Seven neutrons in the 0g9/2 shell with J = 0 and J = 2 pairing: bounds on the lowest I = 9/2 level

Seven neutrons occupy one j = 9/2 orbit, a finite basis of 10 states, as in the simplest model of ⁷⁵Ni on a ⁶⁸Ni core. In MeV,
H = −n₀ − n₂,
where n_J counts the pairs of angular momentum J = 0, 2, …, 8. Bound E, the lowest of the two levels with total spin I = 9/2.

After allowing for any numerical error, bounds are rounded outwards (lower ones down, upper ones up). Gaps and percentages come from the printed numbers.

⟨H⟩ depends only on the mean n_J ≥ 0, so minimizing it under any conditions that every state obeys bounds E from below. There are 7·6/2 = 21 pairs, so E ≥ 21·(−1) = −21. Written as a sum over pairs, I² fixes X = 6 n₂ + 20 n₄ + 42 n₆ + 72 n₈ at I(I + 1) + 7·5·j(j + 1) = 99/4 + 3465/4 = 891. These sum rules give −9.41, at n₂ = 207/22 and n₈ = 255/22.

The square of the rank-k multipole operator (k = 2, …, 9) can't be negative. Recoupled into pairs, it is G_k = 7 + 2 Σ R_k(J) n_J ≥ 0, with R_k(J) = −10{9/2 9/2 J; 9/2 9/2 k} (a 6j symbol). The three holes form pairs too. In a channel of w = 2J + 1 states, reordering the operators counts h_J = n_J + w(1 − 2·7/10) ≥ 0 of them, so n₀ ≥ 2/5, n₂ ≥ 2, n₄ ≥ 18/5, n₆ ≥ 26/5 and n₈ ≥ 34/5. With v particles unpaired (the seniority), the quasi-spin Casimir gives n₀ = (7 − v)(5 − v)/20. The levels divide into 1 with v = 1 and 1 with v = 3, so n₀ ≤ 6/5.

Of these 14 inequalities the minimum violates seven. Each step imposes the violated one that raises the bound most. Only the closest runners-up are named, and bounds come from the unrounded minima.
1. G₃ = 7 − (858 n₀ + 299 n₂ − 347 n₄ − 160 n₆ + 420 n₈)/429 is −10.9 there. Imposing G₃ ≥ 0 gives E ≥ −5.36, at n₂ ≈ 5.36, n₆ ≈ 8.91 and n₈ ≈ 6.73. In its place, G₉ (which was −3.3) would give −6.29, n₄ ≥ 18/5 would give −6.58 and n₆ ≥ 26/5 would give −7.05.
2. Imposing n₄ ≥ 18/5 gives E ≥ −4.62, at n₂ ≈ 4.62, n₄ = 18/5, n₆ ≈ 4.31 and n₈ ≈ 8.48. In its place, G₆ (which was −7.0) would give −4.63, n₀ ≥ 2/5 would give −5.13 and n₈ ≥ 34/5 would give −5.33.
3. Imposing n₆ ≥ 26/5 gives E ≥ −4.21, at n₂ ≈ 4.21, n₄ = 18/5, n₆ = 26/5 and n₈ ≈ 7.99. In its place, n₀ ≥ 2/5 would give −4.39.
4. Imposing n₀ ≥ 2/5 gives E ≥ −4.18, at n₀ = 2/5, n₂ = 83/22, n₄ = 18/5, n₆ = 26/5 and n₈ ≈ 8.03. In its place, G₆ (which was −0.15) would give −4.21.
Now all 14 hold, and G₃ is no longer tight. The linear program's multipliers give a certificate, in which no term after the first is negative in this sector. Using Σ n_J = 21,
H = −459/110 + (26/33) h₄ + (5/11) h₆ + (1/11) h₀ + (1/66) (X − 891) ≥ −459/110.
Leaving out one group at a time, the linear program falls to −4.63 without the hole pairs, and can spare seniority, the even-rank G_k or the odd-rank G_k.

Trial states in this sector bound E from above. The one of seniority 1, with n_J ≈ 1.20, 2.25, 4.05, 5.85, 7.65, gives E ≤ −3.44. One of greatest G₂, with n_J ≈ 1.15, 2.17, 4.46, 5.43, 7.78, gives E ≤ −3.31. The best I = 9/2 vector in 7 determinants (8 ms), with n_J ≈ 1.18, 2.30, 3.83, 6.17, 7.52, gives E ≤ −3.47. The best vector's excess of 0.71 MeV over −4.18 comes from the certificate's terms (multiplier times value in the unrounded state), led by (5/11)·0.975 for h₆ (62%), (26/33)·0.233 for h₄ (26%) and (1/11)·0.780 for h₀ (10%). The other 2% is rounding.

For O of the form a†a†a† (T1) or a†a†a (T2), the three-body terms of O†O + OO† ≥ 0 cancel, which leaves 22 matrix conditions on the n_J, of size ≤ 5. Step 4 violates three, above all T2 at rank 3/2. That one implies −99 n₀ − 86 n₂ + 237 n₄ + 39 n₆ − 94 n₈ ≥ 0, where step 4 has −63, and this cut alone gives −4.03. With all 22, a minimum (uncertified) has n_J ≈ 0.40, 3.59, 3.83, 5.21, 7.97.
conditions | E ≥ | gap | time
sum rules | −9.41 | 887% | <1 ms
linear program | −4.18 | 106% | 1 ms
+ T1 | −4.18 | 106% | 20 ms
+ T2 | −3.99 | 78% | 40 ms
Gaps to the upper bound are shares of the 0.67 MeV of binding below −2.80, the mean energy of all states. So −3.99 ≤ E ≤ −3.47 MeV, with the lower bound from the T2 row, whose own certificate isn't printed.

Nearby spins have these numbers of levels, two lower bounds and upper bound.
I | levels | linear program | + T1, T2 | E ≤
3/2 | 1 | −4.50 | −4.11 | −2.39
5/2 | 1 | −4.42 | −4.16 | −3.23
7/2 | 1 | −4.31 | −4.09 | −3.97
9/2 | 2 | −4.18 | −3.99 | −3.47
11/2 | 1 | −4.01 | −3.82 | −2.91
13/2 | 1 | −3.81 | −3.61 | −3.30
15/2 | 1 | −3.59 | −3.36 | −2.39
17/2 | 1 | −3.33 | −3.09 | −2.39
The ground state lies at or below −3.97. Run on all 9 possible spins, listed or not, the linear program leaves I ≤ 11/2 for it, the least bound among the rest being −3.81 at I = 13/2. Adding T1 and T2 leaves I ≤ 9/2, the least bound among the rest being −3.82 at I = 11/2.